A donor in a square quantum well in a strong magnetic field

A unit charge sits at the origin, and the electron is kept to −2 < z < 2 by hard walls, with no image forces. In effective atomic units the nonrelativistic electron has H = ½(p + A)² − 10 − 1/r, with A = 10(−y, x, 0), so B = 20, and the lowest Landau level is at 0. In the 3D continuum, enclose E, the second level with L_z = 0.

Bounds, including those on constants and percentages, are rounded outwards (lower ones down, upper ones up), as are the least and greatest depths. Gaps and percentages come from the printed numbers.

Binding is measured from the empty well's second level, (1/8)π² ≈ 1.23370.

The Landau level n costs 20n. Let Vₙ(z) be the attraction's element between levels 0 and n. A unit charge at the origin has V₀ = √10·g, with ζ = √10·|z| and g = √π exp(ζ²) erfc ζ. That peaks at √(10π) ≤ 5.61, where (Vₙ/V₀)² = 1/4, 9/64 and 25/256 for n = 1, 2, 3, and falls as 1/|z| − 0.05/|z|³. On n ≥ 1, a computed matrix norm gives 1/r ≤ 1.61n√B, so the attraction and E use at most 1.61/√20 + 1.2338/20 ≤ 0.43 of those levels' cost. Completing the square on them puts E between the second levels of the 1D wells V₀ and
  W = V₀ + Y/0.57,  Y = Σ Vₙχₙ over all n ≥ 1.
Freezing z gives χₙ = Vₙ/(20n), and Schur's test allows the smoothed χₙ = (20n + ½p_z²)⁻¹Vₙ, taken on the whole line. The table's Y is summed from unrounded Vₙ.
z | axial attraction | V₀ | V₁ | V₂ | frozen Y | smoothed Y
0 | ∞ | 5.60 | 2.80 | 2.1 | 0.69 | 0.35
0.075 | 13.3 | 4.37 | 1.68 | 1.1 | 0.19 | 0.15
0.15 | 6.67 | 3.53 | 1.06 | 0.56 | 0.067 | 0.069
0.3 | 3.33 | 2.48 | 0.469 | 0.18 | 0.012 | 0.017
0.6 | 1.67 | 1.50 | 0.132 | 0.027 | 8.8e-4 | 0.0014
1.5 | 0.667 | 0.653 | 0.0131 | 7.4e-4 | 8.6e-6 | 1.0e-5

The nodes of u″ = −q²u, q² = 2(depth + ε), count the levels below ε. Take ε = −0.07 with the frozen W's greatest depth in each step, and ε = 0.2 with V₀'s least. Start from u(0) = 0, by symmetry, and carry q and u′/u unrounded.
z | greatest | q | final u′/u | least | q | final u′/u
0 to 0.2 | 6.82 | 3.67 | 4.07 | 3.1 | 2.57 | 4.55
0.2 to 0.31 | 3.18 | 2.49 | 2.31 | 2.42 | 2.29 | 2.62
0.31 to 0.41 | 2.45 | 2.18 | 1.48 | 2 | 2.10 | 1.72
0.41 to 0.52 | 2.02 | 1.97 | 0.893 | 1.67 | 1.93 | 1.09
0.52 to 0.62 | 1.69 | 1.80 | 0.519 | 1.45 | 1.82 | 0.682
0.62 to 0.73 | 1.46 | 1.67 | 0.198 | 1.26 | 1.71 | 0.332
0.73 to 0.86 | 1.27 | 1.55 | −0.115 | 1.09 | 1.61 | −0.00814
0.86 to 1 | 1.1 | 1.44 | −0.414 | 0.955 | 1.52 | −0.337
1 to 1.2 | 0.959 | 1.33 | −0.851 | 0.805 | 1.42 | −0.806
1.2 to 1.4 | 0.809 | 1.22 | −1.39 | 0.696 | 1.34 | −1.41
1.4 to 2 | 0.699 | 1.12 | −258 | 0.493 | 1.18 | 131 (after a node)
With 0 and 1 nodes in z > 0, −0.07 ≤ E ≤ 0.2.

With fine steps, and χ₁ to χ_N smoothed and used in the trial f(z)(|0⟩ + Σχₙ|n⟩):
N | lower | upper | gap/binding | seconds
0 | 0.0835 | 0.0876 | 0.36% | 0.2
1 | 0.0828 | 0.0872 | 0.38% | 0.2
Relative gaps use the electron's binding energy at the best upper bound, 1.1465. The adiabatic approximation, which keeps V₀ alone, has its level between 0.0874 and 0.0876. So the fine steps account for a gap of at most 0.018%, and that approximation misses between 0.017% and 0.36% of the binding.

The adiabatic state has ⟨V₀⟩ ≈ 1.21 and √⟨z²⟩ ≈ 0.981 (uncertified), and rms distance from the axis √(2/20) ≈ 0.316.

Varying the lower wall's z at fixed width:
lower wall's z | lower | upper
0 | 0.5148 | 0.5171
−0.5 | 0.0759 | 0.0854
−1 | 0.0092 | 0.0159
−1.5 | 0.0476 | 0.0529
−2 | 0.0828 | 0.0872